Charge transfer with four strictly correlated electrons on 7 sites of a triangular lattice

A finite lattice model has four electrons, at most one per site. Along two unit vectors at 60°, the sites are A (1,0), B (2,0), C (1,1), D (2,1), E (0,2), F (1,2), G (2,2):

  A B
   C D
  E F G

The gate-screened pair energy 120(1/r − 1/√(r² + 16)) is rounded to w = 91, 42, 33, 20 at squared distances r² = 1, 3, 4, 7. For 0 ≤ x ≤ 0.6 the mean occupations are ρ = A 0.6, B 0.6, C 1 − x, D 0.5, E 0.7 − x, F 0.4 + x, G 0.2 + x. A plan is a mixture of configurations (lists of occupied sites) with these means, and V(x) is the least mean repulsion of any plan.

The pair energies are
   B  C  D  E  F  G
A 91 91 42 42 33 20
B    91 91 33 42 33
C       91 91 91 42
D          42 91 91
E             91 33
F                91

Lower bounds. For a potential u on the sites, let c be the least of repulsion minus summed u over the 35 configurations. Averaging over a plan gives V(x) ≥ c + Σ u_i ρ_i(x), a line of slope u_F + u_G − u_C − u_E. Each u below is optimal at the stated x, and a configuration that attains c is in brackets.
1. At x = 0, u = (76, 116, 183, 116, 76, 116, 0) has c = 439 − 491 = −52 (ABCF) and Σuρ = 455.8 − 143x, so V ≥ 403.8 − 143x.
2. At x = 0.6, u = (18, 49, 98, 107, 0, 98, 27) has c = 390 − 272 = 118 (ABDF) and Σuρ = 236.3 + 27x, so V ≥ 354.3 + 27x.
3. Lines 1 and 2 cross at x ≈ 0.29, where u = (40, 71, 120, 80, 22, 89, 0) has c = 390 − 280 = 110 (ABDF) and Σuρ = 277.6 − 53x, so V ≥ 387.6 − 53x.
4. Lines 1 and 3 cross at x = 0.18, where u = (67, 116, 165, 116, 58, 107, 0) has c = 439 − 455 = −16 (ABCF) and Σuρ = 416.2 − 116x, so V ≥ 400.2 − 116x.
5. Lines 2 and 3 cross at x ≈ 0.42, where u = (22, 53, 102, 80, 4, 71, 0) has c = 390 − 226 = 164 (ABDF) and Σuρ = 218.2 − 35x, so V ≥ 382.2 − 35x.
6. Lines 1 and 4 cross at x ≈ 0.13, where u = (76, 116, 174, 116, 67, 107, 0) has c = 439 − 473 = −34 (ABCF) and Σuρ = 436.9 − 134x, so V ≥ 402.9 − 134x.

Upper bounds. At both ends, and wherever the highest line changes, a plan attains it:
x = 0: 0.3 ACDE + 0.2 ABCF + 0.2 BCEG + 0.1 ACDF + 0.1 BCDE + 0.1 BCEF costs 0.3·399 + 0.2·439 + 0.2·323 + 0.1·439 + 0.1·439 + 0.1·439 = 403.8.
Lines 1 and 6, x = 0.9/9 = 0.1: 0.3 ACDF + 0.3 BCEG + 0.1 ABCF + 0.1 ABEF + 0.1 ACDE + 0.1 BCDE costs 0.3·439 + 0.3·323 + 0.1·439 + 0.1·332 + 0.1·399 + 0.1·439 = 389.5.
Lines 6 and 4, x = 2.7/18 = 0.15: 0.4 ACDF + 0.35 BCEG + 0.1 ABEF + 0.05 ABCF + 0.05 ABDE + 0.05 BCDE costs 0.4·439 + 0.35·323 + 0.1·332 + 0.05·439 + 0.05·341 + 0.05·439 = 382.8.
Lines 4 and 3, x = 12.6/63 = 0.2: 0.4 ACDF + 0.4 BCEG + 0.1 ABDF + 0.1 ABEF costs 0.4·439 + 0.4·323 + 0.1·390 + 0.1·332 = 377.
Lines 3 and 5, x = 5.4/18 = 0.3: 0.3 ACDF + 0.3 BCEG + 0.1 ABDF + 0.1 ABFG + 0.1 ADEF + 0.1 BCFG costs 0.3·439 + 0.3·323 + 0.1·390 + 0.1·310 + 0.1·341 + 0.1·390 = 371.7.
Lines 5 and 2, x = 27.9/62 = 0.45: 0.4 BCFG + 0.15 ACDF + 0.15 ADEG + 0.1 ABDF + 0.1 ABFG + 0.1 ADEF costs 0.4·390 + 0.15·439 + 0.15·270 + 0.1·390 + 0.1·310 + 0.1·341 = 366.45.
x = 0.6: 0.4 BCFG + 0.3 ADFG + 0.1 ABDF + 0.1 ABFG + 0.1 ADEF costs 0.4·390 + 0.3·368 + 0.1·390 + 0.1·310 + 0.1·341 = 370.5.
Mixing neighbouring plans attains it in between, so V is exact throughout. Its greatest sag below its end-to-end chord is 15.7, and relative to that the largest gap was 64% with 2 lines, 13% with 3 or 4 and 1.9% with 5.

At a kink two potentials are optimal, so their difference stops a combination of counts n from fluctuating:
x | slope | in every optimal plan
0.1 | −143 → −134 | n(CEF) = 2
0.15 | −134 → −116 | n(ACE) = 2
0.2 | −116 → −53 | 5n(G) + 3n(F) + 2n(A) + n(DE) = 6, and also n(AG) = 1
0.3 | −53 → −35 | n(DG) = 1
0.45 | −35 → 27 | n(DFG) = 2
For any bias b between −116 and −53, V(x) − bx is least at x = 0.2.